Temple's inequality for two electrons on a graph of six sites and 14 bonds

The bonds ⟨ij⟩ are 1–2, 1–3, 1–4, 1–5, 2–3, 2–4, 2–5, 2–6, 3–4, 3–5, 3–6, 4–5, 4–6, 5–6. An up and a down electron hop with amplitude −t, and have energy U on the same site and V on bonded sites. Enclose the lowest eigenvalue E₀ for
  (a) t = 1; U = 12; V = 0
  (b) t = 2; U = 2; V = −1
  (c) t = 2; U = −4; V = −1

Bounds on energies and overlaps are rounded outwards (lower ones down, upper ones up). Percentages come from the rounded numbers as printed.

(a) Let ψ depend on the particles' sites, in the order named. No off-diagonal element is positive, so by Perron–Frobenius some ground state is nonnegative and has every symmetry. Up to the site permutations (2 3 4 5), (1 6) and (2 3), and exchanging the electrons, the amplitudes (with their weights) are ψ₁ on [1,1] (2), ψ₂ on [1,2] (16), ψ₃ on [1,6] (2), ψ₄ on [2,2] (4), ψ₅ on [2,3] (12). The weight w counts the configurations that share an amplitude. H is symmetric for the squared norm Σ wψ², and ⟨H⟩ = Σ wψ(Hψ)/Σ wψ². On the amplitudes, H acts as
  (Hψ)₁ = 12ψ₁ − 8ψ₂
  (Hψ)₂ = −ψ₁ − 3ψ₂ − ψ₃ − ψ₄ − 3ψ₅
  (Hψ)₃ = −8ψ₂
  (Hψ)₄ = −4ψ₂ + 12ψ₄ − 6ψ₅
  (Hψ)₅ = −4ψ₂ − 2ψ₄ − 4ψ₅

Delete row and column 2. What is left maps (1, 1, 2, 5) to (12, 0, −6, −24), so none of its levels is below the smallest entry-by-entry ratio of the second vector to the first (Barta). By interlacing, the second level of these equations is at least β = −24/5. Then ⟨(H − E₀)(H − β)⟩ ≥ 0 gives E₀ ≥ ⟨H⟩ − σ²/(β − ⟨H⟩), for a state of variance σ² with ⟨H⟩ < β (Temple), while E₀ ≤ ⟨H⟩.

ψ = (1, 3, 3, 2, 4) has Hψ = (−12, −27, −24, −12, −32), and
  ⟨ψ|ψ⟩ = 2 + 144 + 18 + 16 + 192 = 372
  ⟨ψ|Hψ⟩ = −24 − 1296 − 144 − 96 − 1536 = −3096
  ⟨Hψ|Hψ⟩ = 288 + 11664 + 1152 + 576 + 12288 = 25968
So ⟨H⟩ = −3096/372 = −258/31 ≤ −8.3225 and σ² = 25968/372 − (3096/372)² ≈ 0.5411. In terms of the three sums, Temple's bound is (β⟨ψ|Hψ⟩ − ⟨Hψ|Hψ⟩)/(β⟨ψ|ψ⟩ − ⟨ψ|Hψ⟩), so E₀ ≥ [−(24/5)·(−3096) − 25968]/[−(24/5)·372 + 3096] = −178/21 ≥ −8.4762.

ψ = (5, 13, 12, 7, 15) has Hψ = (−44, −108, −104, −58, −126), and
  ⟨ψ|ψ⟩ = 50 + 2704 + 288 + 196 + 2700 = 5938
  ⟨ψ|Hψ⟩ = −440 − 22464 − 2496 − 1624 − 22680 = −49704
  ⟨Hψ|Hψ⟩ = 3872 + 186624 + 21632 + 13456 + 190512 = 416096
So ⟨H⟩ = −49704/5938 ≤ −8.3704 and σ² = 416096/5938 − (49704/5938)² ≈ 0.0082. Then E₀ ≥ [−(24/5)·(−49704) − 416096]/[−(24/5)·5938 + 49704] ≥ −8.3729. This state's squared overlap with the ground state is at least (β − ⟨H⟩)/(β − E₀) (Eckart), and so by the lower bound at least 0.999.

Hence −8.3729 ≤ E₀ ≤ −8.3704, a gap of 0.030% of the trial energy's depth below the best unsymmetrized configuration (at 0). Numerically (uncertified) E₀ ≈ −8.37116, so the lower bound has 70% of the slack.

(b) Now
  (Hψ)₁ = 2ψ₁ − 16ψ₂
  (Hψ)₂ = −2ψ₁ − 7ψ₂ − 2ψ₃ − 2ψ₄ − 6ψ₅
  (Hψ)₃ = −16ψ₂
  (Hψ)₄ = −8ψ₂ + 2ψ₄ − 12ψ₅
  (Hψ)₅ = −8ψ₂ − 4ψ₄ − 9ψ₅

Delete row and column 2. What is left maps (1, 1, 1, 1) to (2, 0, −10, −13), so β = −13.

ψ = (2, 3, 2, 3, 4) has Hψ = (−44, −59, −48, −66, −72), and
  ⟨ψ|ψ⟩ = 8 + 144 + 8 + 36 + 192 = 388
  ⟨ψ|Hψ⟩ = −176 − 2832 − 192 − 792 − 3456 = −7448
  ⟨Hψ|Hψ⟩ = 3872 + 55696 + 4608 + 17424 + 62208 = 143808
So ⟨H⟩ = −7448/388 = −1862/97 ≤ −19.1958 and σ² = 143808/388 − (7448/388)² ≈ 2.1575. Then E₀ ≥ [−13·(−7448) − 143808]/[−13·388 + 7448] ≥ −19.5441.

ψ = (9, 12, 10, 12, 14) has Hψ = (−174, −230, −192, −240, −270), and
  ⟨ψ|ψ⟩ = 162 + 2304 + 200 + 576 + 2352 = 5594
  ⟨ψ|Hψ⟩ = −3132 − 44160 − 3840 − 11520 − 45360 = −108012
  ⟨Hψ|Hψ⟩ = 60552 + 846400 + 73728 + 230400 + 874800 = 2085880
So ⟨H⟩ = −108012/5594 ≤ −19.3085 and σ² = 2085880/5594 − (108012/5594)² ≈ 0.0582. Then E₀ ≥ [−13·(−108012) − 2085880]/[−13·5594 + 108012] ≥ −19.3178. This state's squared overlap with the ground state is at least 0.998.

Hence −19.3178 ≤ E₀ ≤ −19.3085, a gap of 0.051% of the trial energy's depth below the best unsymmetrized configuration (at −1). Numerically E₀ ≈ −19.31124, so the lower bound has 71% of the slack.

(c) Now
  (Hψ)₁ = −4ψ₁ − 16ψ₂
  (Hψ)₂ = −2ψ₁ − 7ψ₂ − 2ψ₃ − 2ψ₄ − 6ψ₅
  (Hψ)₃ = −16ψ₂
  (Hψ)₄ = −8ψ₂ − 4ψ₄ − 12ψ₅
  (Hψ)₅ = −8ψ₂ − 4ψ₄ − 9ψ₅

Delete row and column 2. What is left maps (1, 1, 5, 4) to (−4, 0, −68, −56), so β = −14.

ψ = (3, 3, 2, 4, 3) has Hψ = (−60, −57, −48, −76, −67), and
  ⟨ψ|ψ⟩ = 18 + 144 + 8 + 64 + 108 = 342
  ⟨ψ|Hψ⟩ = −360 − 2736 − 192 − 1216 − 2412 = −6916
  ⟨Hψ|Hψ⟩ = 7200 + 51984 + 4608 + 23104 + 53868 = 140764
So ⟨H⟩ = −6916/342 = −182/9 ≤ −20.2222 and σ² = 140764/342 − (6916/342)² ≈ 2.6524. Then E₀ ≥ [−14·(−6916) − 140764]/[−14·342 + 6916] ≥ −20.6485.

ψ = (11, 11, 9, 15, 13) has Hψ = (−220, −225, −176, −304, −265), and
  ⟨ψ|ψ⟩ = 242 + 1936 + 162 + 900 + 2028 = 5268
  ⟨ψ|Hψ⟩ = −4840 − 39600 − 3168 − 18240 − 41340 = −107188
  ⟨Hψ|Hψ⟩ = 96800 + 810000 + 61952 + 369664 + 842700 = 2181116
So ⟨H⟩ = −107188/5268 ≤ −20.3470 and σ² = 2181116/5268 − (107188/5268)² ≈ 0.0307. Then E₀ ≥ [−14·(−107188) − 2181116]/[−14·5268 + 107188] ≥ −20.3519. This state's squared overlap with the ground state is at least 0.999.

Hence −20.3519 ≤ E₀ ≤ −20.3470, a gap of 0.030% of the trial energy's depth below the best unsymmetrized configuration (at −4). Numerically E₀ ≈ −20.34837, so the lower bound has 72% of the slack.